Sums of squares for a spin-½ chain with XIZ, ZIX, XZ, ZX and YY terms

Each site n ∈ ℤ has a spin ½, with Pauli matrices Xₙ, Yₙ, Zₙ, and

H = Σₙ [−XₙZₙ₊₂ − ZₙXₙ₊₂ − XₙZₙ₊₁ − ZₙXₙ₊₁ + 0.5 YₙYₙ₊₁].

Bound the ground-state energy per site, e, by writing H as a constant plus squares.

Bounds are rounded outwards (lower ones down, upper ones up), but values after ≈ are rounded to the nearest. Gaps come from the printed numbers.

Term by term, e ≥ −4.5. Anticommuting terms do better, with a term shared among its translates where that helps: (−Z₁X₃ − 0.5X₁Z₂ − 0.5X₂Z₃)² = 1.5 and (−X₁Z₃ − Z₁X₂ + 0.5Y₂Y₃)² = 2.25, so e ≥ −√1.5 − 1.5 ≥ −2.725.

A square A†A has a nonnegative mean, and a Pauli string's lies in [−1, 1]. Write ≃ for equality once summed over translates.
A = 2Y₁Y₂ − 4Z₁X₂ + 3X₂X₃ has A†A = 29 − 16X₁Z₂ − 24Z₁X₃.
B = 3 + Y₁Y₂ − 2Z₁X₂ − 2X₁Z₃ has B†B = 18 − 4X₁Z₂ + 6Y₁Y₂ − 12Z₁X₂ − 12X₁Z₃.
The summand of H is then ≃ (1/24) A†A + (1/12) B†B − 65/24, so e ≥ −65/24 ≈ −2.7083.

A better choice:
C = 3 − 2X₁Z₂ + 3Y₁Y₂ − 2Z₁X₂ − 2Y₂Y₃ − 2Y₁Y₃ has C†C = 34 − 24X₁Z₂ + 34Y₁Y₂ − 24Z₁X₂ − 24Y₂Y₃ − 24Y₁Y₃ ≃ 34 − 24X₁Z₂ + 10Y₁Y₂ − 24Z₁X₂ − 24Y₁Y₃.
D = 11 + Y₂Y₃ − 12X₁Z₃ + 12Y₁Y₃ − 12Z₁X₃ has D†D = 554 + 24Y₁Y₂ + 22Y₂Y₃ − 552X₁Z₃ + 552Y₁Y₃ − 552Z₁X₃ ≃ 554 + 46Y₁Y₂ − 552X₁Z₃ + 552Y₁Y₃ − 552Z₁X₃.
The summand of H is then ≃ (1/24) C†C + (1/552) D†D − 167/69, so e ≥ −167/69 ≈ −2.4203.

A better choice:
E = 12 + 2iY₁ − 5iY₃ − 4X₂X₃ − 5Z₂X₃ − Z₃X₄ − 2X₁X₃ − Y₁Y₃ − 5Z₁X₃ − 6Z₃X₅ has E†E = 281 + 16X₁X₂ + 20X₁Z₂ + 40Z₁X₂ + 50Z₁Z₂ − 96X₂X₃ − 40X₂Z₃ − 120Z₂X₃ − 50Z₂Z₃ + 10X₃X₄ − 24Z₃X₄ + 12X₄X₅ − 68X₁X₃ − 10X₁Z₃ − 44Y₁Y₃ − 112Z₁X₃ − 54Z₁Z₃ + 60X₃X₅ − 144Z₃X₅ ≃ 281 − 58X₁X₂ − 20X₁Z₂ − 104Z₁X₂ − 8X₁X₃ − 10X₁Z₃ − 44Y₁Y₃ − 256Z₁X₃ − 54Z₁Z₃.
F = 8 − iY₁ + 3iY₃ − 3X₂Z₃ − 3Z₂Z₃ − X₃Z₄ − 3X₁Z₃ − Z₁Z₃ − 4X₃Z₅ has F†F = 119 + 18X₁X₂ + 18X₁Z₂ + 6Z₁X₂ + 6Z₁Z₂ − 18X₂X₃ − 48X₂Z₃ − 18Z₂X₃ − 48Z₂Z₃ − 16X₃Z₄ + 6Z₃Z₄ + 8Z₄Z₅ − 18X₁X₃ − 46X₁Z₃ − 6Y₁Y₃ − 6Z₁X₃ − 22Z₁Z₃ − 64X₃Z₅ + 24Z₃Z₅ ≃ 119 − 46X₁Z₂ − 12Z₁X₂ − 28Z₁Z₂ − 18X₁X₃ − 110X₁Z₃ − 6Y₁Y₃ − 6Z₁X₃ + 2Z₁Z₃.
G = 8 − 5X₁Z₂ + 3Y₁Y₂ − 5Z₁X₂ + 2X₂X₃ − 4X₂Z₃ + 3Y₂Y₃ − 4Z₂X₃ + 2Z₂Z₃ + 2X₁X₃ − 3X₁Z₃ + 3Y₁Y₃ − 3Z₁X₃ + 2Z₁Z₃ has G†G = 207 + 32X₁X₂ − 138X₁Z₂ + 116Y₁Y₂ − 138Z₁X₂ + 32Z₁Z₂ + 50X₂X₃ − 108X₂Z₃ + 90Y₂Y₃ − 108Z₂X₃ + 50Z₂Z₃ + 60X₁X₃ − 86X₁Z₃ + 76Y₁Y₃ − 86Z₁X₃ + 60Z₁Z₃ ≃ 207 + 82X₁X₂ − 246X₁Z₂ + 206Y₁Y₂ − 246Z₁X₂ + 82Z₁Z₂ + 60X₁X₃ − 86X₁Z₃ + 76Y₁Y₃ − 86Z₁X₃ + 60Z₁Z₃.
The summand of H is then ≃ 0.00293 E†E + 0.0069 F†F + 0.00243 G†G − 2.14744 − 0.02932 X₁X₂ − 0.02622 X₁Z₂ − 0.00058 Y₁Y₂ − 0.0147 Z₁X₂ − 0.00606 Z₁Z₂ + 0.00184 X₁X₃ − 0.00272 X₁Z₃ − 0.01436 Y₁Y₃ + 0.00046 Z₁X₃ − 0.00138 Z₁Z₃, so e ≥ −2.24508, after subtracting the sizes of the leftover strings.

Matrix-product states of bond dimension χ give e ≤ −2.051 (χ = 2) and −2.093 (χ = 4 to 32). From its unrounded means, the best has ⟨E†E⟩ = 11.3, ⟨F†F⟩ = 4.8 and ⟨G†G⟩ = 11. With their weights these contribute 0.033 + 0.033 + 0.027 = 0.093 to its excess of about 0.152 over −2.24508, and the leftover strings the rest. The best product state found has −2.0000, which puts the correlation energy at about 0.0930. Gaps to −2.093 below are fractions of that.

A semidefinite program finds the best squares built from all strings, of limited length, in a window of sites, with leftover terms of H bounded by their size:

most factors | most sites spanned | window | strings | e ≥ | gap | time
1 | 1 | 4 | 13 | −3.62501 | 16× | 0.02 s
1 | 1 | 12 | 37 | −3.62501 | 16× | 0.02 s
2 | 2 | 4 | 40 | −2.416 | 347% | 0.02 s
2 | 2 | 10 | 112 | −2.324 | 248% | 0.1 s
2 | 3 | 6 | 100 | −2.142 | 53% | 0.08 s
3 | 3 | 4 | 112 | −2.416 | 347% | 0.04 s
3 | 3 | 6 | 208 | −2.117 | 26% | 0.4 s
2 | 3 | 10 | 184 | −2.128 | 38% | 0.6 s
3 | 3 | 8 | 304 | −2.107 | 15% | 3 s
3 | 4 | 6 | 397 | −2.107 | 15% | 3 s

So −2.107 ≤ e ≤ −2.093. The lower bound comes from the row (3, 4, 6), by a separate certificate that is not printed.

uncertified mean | best row's optimum | trial state
XₙZₙ₊₂ | 0.585 | 0.568
ZₙXₙ₊₂ | 0.585 | 0.568
XₙZₙ₊₁ | 0.478 | 0.490
ZₙXₙ₊₁ | 0.478 | 0.490
YₙYₙ₊₁ | 0.043 | 0.042
XₙXₙ₊₁ | 0.442 | 0.451
ZₙZₙ₊₁ | 0.442 | 0.451
XₙXₙ₊₂ | 0.368 | 0.398
YₙYₙ₊₂ | 0.184 | 0.163